A wire network of four cells at flux 1/3 per square

· 1 1 2 3
· 1 1 1 ·
4 1 1 · ·

Equal digits mark the unit squares of one cell, and thin wires follow the cells' outlines. With f = 1/3 flux quanta per square, bound the lowest eigenvalue λ of (−i d/ds − a)², where a is the vector potential along a wire and junctions are Kirchhoff. In a superconductor, λ sets the Little–Parks shift of Tc.

Bounds are rounded outwards (lower ones down, upper ones up). Percentages come from the printed bounds.

From the picture's lower left corner, the junctions are at A(3, 3), B(4, 3), C(4, 2), D(1, 1), E(1, 0). A ring of length P whose flux is δ from an integer costs at least (2πδ/P)². Share out each wire's kinetic energy among rings:

cells enclosed | wires | P | flux | level | share | share×level ≥
1 | AC AD CE DE | 12 | 7/3 | π²/324 | 1/4 | 0.0076
2 | AB AC BC | 4 | 1/3 | π²/36 | 1/4 | 0.0685
3 | BC BC′ | 4 | 1/3 | π²/36 | 1/4 | 0.0685
4 | DE DE′ | 4 | 1/3 | π²/36 | 1/4 | 0.0685
1, 2 | AB AD BC CE DE | 12 | 8/3 | π²/324 | 1/2 | 0.0152
1, 4 | AC AD CE DE′ | 14 | 8/3 | π²/441 | 1/4 | 0.0055

No wire's shares may exceed 1 in all, and each wire collects share×level from every ring through it. The phase θ is for later.

wire | cells beside it | ℓ | θ = 2πf∫x dy | share used | cost per probability
AB | 2 | 1 | 0 | 3/4 | 0.0685 + 0.0152 = 0.0837
AC | 1, 2 | 2 | −2π | 3/4 | 0.0076 + 0.0685 + 0.0055 = 0.0816
AD | 1 | 4 | −4π/3 | 1 | 0.0076 + 0.0152 + 0.0055 = 0.0283
BC | 2, 3 | 1 | −8π/3 | 1 | 0.0685 + 0.0685 + 0.0152 = 0.1522
BC′ | 3 | 3 | −10π/3 | 1/4 | 0.0685
CE | 1 | 5 | −14π/3 | 1 | 0.0076 + 0.0152 + 0.0055 = 0.0283
DE | 1, 4 | 1 | −2π/3 | 1 | 0.0076 + 0.0685 + 0.0152 = 0.0913
DE′ | 4 | 3 | 0 | 1/2 | 0.0685 + 0.0055 = 0.0740

The cheapest wire bounds the whole, so λ ≥ 0.0283, set by AD and CE. From above, London's trial state has constant modulus. If its phase winds (3, 0, 0, 0) times around the cells, its loop currents 2πj obey Kirchhoff's equations, with lengths as resistances and winding − flux as the source:

12j₁ − 2j₂ − j₄ = 3 − 7/3
−2j₁ + 4j₂ − j₃ = −1/3
−j₂ + 4j₃ = −1/3
−j₁ + 4j₄ = −1/3

Thus j ≈ (0.033801, −0.093084, −0.106604, −0.074883), and Σj×(right side) ≈ 0.11406. Times 4π², over the total length 20, this gives λ ≤ 0.2252. The windings (2, 0, 0, 0) give the next-lowest value, 0.2765.

Solving on each wire gives an exact count. The levels below k² number Σ⌊kℓ/π⌋ plus the negative pivots of the Hermitian matrix with diagonal Σ cot kℓ and off-diagonals −Σexp(iθ)/sin kℓ.

Here every kℓ is below π, so only the pivots count.

k | pivots, A to E | count
0.3908 | 3.44, 3.27, 2.14, 2.32, 0.00031 | 0
0.3909 | 3.44, 3.27, 2.14, 2.32, −0.0020 | 1

The count gives 0.152724 ≤ λ ≤ 0.152803. The rings reach 19% of that upper bound, and London's exceeds it by 47%.

The three methods at this and other fields:

flux f | rings' bound, best shares | λ | London's bound | windings
1/12 | 0.0202 | 0.0336 to 0.0337 | 0.0340 | (1, 0, 0, 0)
1/6 | 0.0421 | 0.0639 to 0.0640 | 0.0692 | (1, 0, 0, 0)
1/4 | 0.0342 | 0.0898 to 0.0899 | 0.114 | (2, 0, 0, 0)
1/3 | 0.0296 | 0.152724 to 0.152803 | 0.226 | (3, 0, 0, 0)
5/12 | 0.0294 | 0.166 to 0.167 | 0.298 | (3, 0, 1, 0)
1/2 | 0.0667 | 0.195 to 0.196 | 0.327 | (4, 0, 1, 0)